Band bottom of a hexagonal array of quantum dots with plane group p6

A particle in the infinite continuum has H = −∇²/(4π²) + V. The cell is spanned by two unit vectors 120° apart. With centres in fractional coordinates, V = −1.5 in discs of radius 0.14 centred at (1/30, 1/3), (0.3, 29/30), (1/3, 0.3), (2/3, 0.7), (0.7, 1/30) and (29/30, 2/3); and V = 0 elsewhere. Bound its least energy E₀.

Bounds are rounded outwards (lower ones down, upper ones up), and each term in a sum's upper bound is rounded up. Percentage widths come from the printed numbers.

The discs fill f = 6×π×0.14²/(√3/2) ≈ 0.426606 of the cell. So ⟨V⟩ ≈ −0.63991, its variance is σ² ≈ 0.5504, and −1.5 ≤ E₀ ≤ −0.6399. Wave vectors are listed in the reciprocal basis, so exp(2πi G·r) is periodic for integers G = (h, j), and |G|² = (4/3)[h² + hj + j²]. The ground state is periodic, and every wave but the constant has kinetic energy t = |G|² ≥ 4/3. Temple's bound is ⟨V⟩ − σ²/(4/3 − 1.5 − ⟨V⟩) ≥ −1.81, no better than min V. Capping all those t at 4/3 lowers H to 4/3 + V minus 4/3 times the projector on the constant. So E is a lower bound if 4/3 + V − E is positive, with harmonic mean at least 4/3. At E = −1.0108 that mean is 1/(0.426606/(4/3 − 0.4892) + 0.573394/(4/3 + 1.0108)) ≈ 1.33336.

The Fourier coefficients are V(G) = V f F S, where F = 2J₁(x)/x at x = 2π|G| × radius, and S is the mean of exp(−2πi G·r) over the centres. Let w sum |V(G)|² over a set of equivalent G, so that by Parseval the w total σ². Off the constant, H ≥ t − 1.5, so by the Schur complement any E below −1/6 with Σ w/(t − 1.5 − E) ≤ ⟨V⟩ − E is a lower bound. Try E = −0.7488, with F and w calculated from unrounded values:

G | count | t | x | F | S | w | w/(t − 0.7512) ≤
(1, 0) | 6 | 4/3 | 1.02 | 0.876 | 0.056 | 0.00600 | 0.01031
(1, 1) | 6 | 4 | 1.76 | 0.660 | −0.481 | 0.24747 | 0.07618
(2, 0) | 6 | 16/3 | 2.03 | 0.566 | −0.132 | 0.0137 | 0.00299
(1, 2) | 6 | 28/3 | 2.69 | 0.332 | 0.236 | 0.0151 | 0.00176
(2, 1) | 6 | 28/3 | 2.69 | 0.332 | −0.248 | 0.0166 | 0.00194
(3, 0) | 6 | 12 | 3.05 | 0.211 | 0.873 | 0.08319 | 0.00740
(2, 2) | 6 | 16 | 3.52 | 0.074 | −0.396 | 0.00209 | 0.00014
(1, 3) | 6 | 52/3 | 3.66 | 0.038 | 0.464 | 0.000761 | 0.00005
(3, 1) | 6 | 52/3 | 3.66 | 0.038 | −0.184 | 0.000120 | 0.00001

The remaining 0.1654, or 30% of σ², has t ≥ 64/3 and adds at most 0.00804. The total, 0.10882, is under ⟨V⟩ − E ≥ 0.10889, so E₀ ≥ −0.7488, which beats −1.0108.

In real space, cut out a disc of radius 0.158 around each dot, with a free (Neumann) wall, which can only lower the energy. These don't overlap, and H ≥ 0 between them. At E = −1.1869 the radial solution J₀(qr) has q ≈ 3.5158, no node, and u′/u ≈ −0.8926 at r = 0.14. The outer solution, with decay rate 6.845 and no slope at the wall, has the lower value −0.8928 there. Joined, they make a positive u with Hu ≥ Eu, so E₀ ≥ −1.1869, which is no better than −0.7488.

Now keep all waves below t = Λ, and write [g] for a function's matrix in them. Schur's bound subtracts ([V²] − [V]²)/(Λ − 1.5 − E) from [V]. Capping the kinetic energy at Λ replaces [V] by [1/(Λ + V − E)]⁻¹ − Λ + E, since a positive g is at least [1/g]⁻¹. Either way, E is a lower bound if t plus that matrix has no eigenvalue below E.

waves | Λ | Ritz (upper) | Schur | capped | width/(⟨V⟩ − E₀) | time
1 | 4/3 | −0.63 | −1.19 | −1.02 | 484% | 4 ms
7 | 4 | −0.64 | −0.81 | −0.79 | 186% | 4 ms
19 | 28/3 | −0.705 | −0.744 | −0.740 | 43% | 5 ms
73 | 28 | −0.7181 | −0.7244 | −0.7243 | 7.7% | 12 ms
199 | 76 | −0.7200 | −0.7214 | −0.7214 | 1.7% | 80 ms
595 | 676/3 | −0.72051 | −0.72073 | −0.72073 | 0.27% | 0.9 s

So −0.72073 ≤ E₀ ≤ −0.72051. The table's percentages take ⟨V⟩ − E₀ as 0.0806. From 73 waves on, the width falls about as Λ^−1.6. The Ritz state has kinetic energy 0.078, and 53% of its weight in the discs, which fill 43%.

Second-order perturbation theory has Σw/t ≈ 0.00450 + 0.06187 + 0.00257 + 0.00162 + 0.00178 + 0.00693 + 0.00013 + 0.00004 + 0.00001, plus at most 0.00776. Its energy, in [−0.7272, −0.7193], isn't placed on either side of E₀ by these bounds.

At other strengths:

V scaled by | ⟨V⟩ | capped, one wave | E₀ from 199 waves
−1 | 0.6399 | 0.3425 | [0.5583, 0.5594]
0.25 | −0.1600 | −0.1864 | [−0.16514, −0.16506]
1 | −0.6399 | −1.0108 | [−0.7214, −0.7200]
4 | −2.5596 | −5.3095 | [−3.678, −3.659]